Does a stack of three dielectric layers reflect at every angle up to 90°?

An infinite stack of period 1 has thicknesses d = 0.4, 0.5 and 0.1 and permittivities ε = 4, 8 and 12.5. Let ν be the period over the vacuum wavelength, and λ = (2πν)². Light that has angle θ in vacuum obeys −(p u′)′ = λ w u, with p = 1 and w = ε − sin²θ for TE waves, or p = 1/ε and w = 1 − sin²θ/ε for TM waves. The first gap runs from ν₁ to ν₂. Is any frequency in it for both polarizations and all θ ≤ 90°?

Bounds are rounded outwards (lower ones down, upper ones up). Percentages come from the printed numbers.

As θ grows w falls, so by min–max every edge rises, and only ν₂ at 0° and ν₁ at 90° matter. At 0° the two polarizations have the same bands, so start there with TE. The edges are the two lowest antiperiodic eigenvalues λⱼ = 1/xⱼ, and by Hadamard's theorem the period's transfer matrix has (2 + tr T)/4 = Π(1 − λxⱼ). A layer with r = d/p, m = wd and φ² = λrm multiplies (u, pu′) by [[cos φ, r sin φ/φ], [−λm sin φ/φ, cos φ]]. The running product T is a power series with exact rational coefficients, shown here cut short and rounded:

through layer | r | m | T₁₁ | T₁₂ | T₂₁ | T₂₂
1 | 0.4 | 1.6 | 1 − 0.32λ + 0.017067λ² | 0.4 − 0.042667λ | −1.6λ + 0.17067λ² | 1 − 0.32λ + 0.017067λ²
2 | 0.5 | 4 | 1 − 2.12λ + 0.85573λ² | 0.9 − 0.76933λ | −5.6λ + 4.384λ² | 1 − 2.92λ + 1.2077λ²
3 | 0.1 | 1.25 | 1 − 2.7425λ + 1.4390λ² | 1 − 1.1197λ | −6.85λ + 7.4100λ² | 1 − 4.1075λ + 2.3760λ²

The full, unrounded product has
(2 + tr T)/4 ≈ 1 − 1.7125 λ + 0.9537349 λ² − 0.2106407 λ³ + 0.02485650 λ⁴ − 0.001823056 λ⁵ + …

The xⱼ are the Green's operator's eigenvalues, all positive, and Newton's identities give its traces sₙ = Σ xⱼⁿ:
s₁ = Σr Σm/4 = 1×6.85/4 = 1.7125
s₂ ≈ 1.7125 s₁ − 0.9537349 × 2 ≈ 1.025186
s₃ ≈ 1.7125 s₂ − 0.9537349 s₁ + 0.2106407 × 3 ≈ 0.7542821
s₄ ≈ 1.7125 s₃ − 0.9537349 s₂ + 0.2106407 s₁ − 0.02485650 × 4 ≈ 0.5752486
s₅ ≈ 1.7125 s₄ − 0.9537349 s₃ + 0.2106407 s₂ − 0.02485650 s₁ + 0.001823056 × 5 ≈ 0.4482225

Since x₁ ≤ s₁, ν₁ ≥ 0.121 (Lyapunov, Krein). The ratio sₙ/sₙ₋₁ bounds x₁ from below, being a weighted mean of the xⱼ. Likewise the roots of (s₃ − xs₂)(s₅ − xs₄) = (s₄ − xs₃)² are Ritz values, and bound x₁ and x₂ from below. From these s₂ to s₅, x² − 1.23161x + 0.345042 ≈ 0, so x₁ ≥ 0.80066 and x₂ ≥ 0.430. Each leaves less of s₅ for the other: x₁⁵ + x₂⁵ ≤ s₅, with x₂ ≤ x₁, gives x₁ ≤ 0.84607 and x₂ ≤ 0.654. The exact traces confirm all four. Without rounding, in terms of ν = 1/(2π√x), and ending at other traces, against a true gap of about 0.03522 (uncertified, from the roots of 2 + tr T):

last trace | ν₁ | ν₂ | share of the gap proved
1 | ≥ 0.121 | ≥ 0.171 | none
2 | [0.158, 0.206] | ≥ 0.188 | none
3 | [0.166, 0.186] | ≥ 0.189 | 8.52%
4 | [0.170, 0.182] | [0.191, 0.475] | 25.6%
5 | [0.1730, 0.1779] | [0.196, 0.243] | 51.4%
6 | [0.17472, 0.17546] | [0.2062, 0.2141] | 87.3%
7 | [0.174999, 0.175071] | [0.2096, 0.2108] | 98.0%
8 | [0.1750268, 0.1750333] | [0.21016, 0.21032] | 99.7%
9 | [0.1750293, 0.1750300] | [0.210240, 0.210260] | 99.97%

For TM at 90°:

through layer | r | m | T₁₁ | T₁₂ | T₂₁ | T₂₂
1 | 1.6 | 0.3 | 1 − 0.24λ + 0.0096λ² | 1.6 − 0.128λ | −0.3λ + 0.024λ² | 1 − 0.24λ + 0.0096λ²
2 | 4 | 0.4375 | 1 − 2.315λ + 0.79320λ² | 5.6 − 3.6547λ | −0.7375λ + 0.51910λ² | 1 − 1.815λ + 0.60737λ²
3 | 1.25 | 0.092 | 1 − 3.2944λ + 1.5934λ² | 6.85 − 6.2694λ | −0.8295λ + 0.77625λ² | 1 − 2.3877λ + 1.0584λ²

The full, unrounded product has
(2 + tr T)/4 ≈ 1 − 1.42051875 λ + 0.66295139 λ² − 0.12298299 λ³ + 0.012197123 λ⁴ − 0.00075206876 λ⁵ + …

s₁ = Σr Σm/4 = 6.85×0.8295/4 = 1.42051875
s₂ ≈ 1.42051875 s₁ − 0.66295139 × 2 ≈ 0.69197074
s₃ ≈ 1.42051875 s₂ − 0.66295139 s₁ + 0.12298299 × 3 ≈ 0.41017150
s₄ ≈ 1.42051875 s₃ − 0.66295139 s₂ + 0.12298299 s₁ − 0.012197123 × 4 ≈ 0.24982449
s₅ ≈ 1.42051875 s₄ − 0.66295139 s₃ + 0.12298299 s₂ − 0.012197123 s₁ + 0.00075206876 × 5 ≈ 0.15449134

From these s₂ to s₅, x² − 0.9572458x + 0.2063822 ≈ 0, so x₁ ≥ 0.62928 and x₂ ≥ 0.327. Then x₁ ≤ 0.68495 and x₂ ≤ 0.562. The exact traces confirm all four. Without rounding, in terms of ν = 1/(2π√x), and ending at other traces, against a true gap of about 0.0289356:

last trace | ν₁ | ν₂ | share of the gap proved
1 | ≥ 0.133 | ≥ 0.188 | none
2 | [0.174, 0.229] | ≥ 0.207 | none
3 | [0.184, 0.207] | ≥ 0.207 | none
4 | [0.189, 0.204] | [0.209, 0.590] | 17.3%
5 | [0.1923, 0.2007] | [0.212, 0.278] | 39.1%
6 | [0.1953, 0.1973] | [0.220, 0.232] | 78.5%
7 | [0.19611, 0.19632] | [0.2242, 0.2259] | 96.4%
8 | [0.196198, 0.196218] | [0.22503, 0.22524] | 99.6%
9 | [0.1962060, 0.1962080] | [0.225128, 0.225154] | 99.9%

So ν₁ at 90° lies in [0.1962060, 0.1962080] for TM, and nine traces likewise put it in [0.18681, 0.18682] for TE, against [0.210240, 0.210260] for ν₂ at 0°. Hence 0.1962080 < ν < 0.210240 is in the gap throughout, which is 40% of the gap proved at 0°.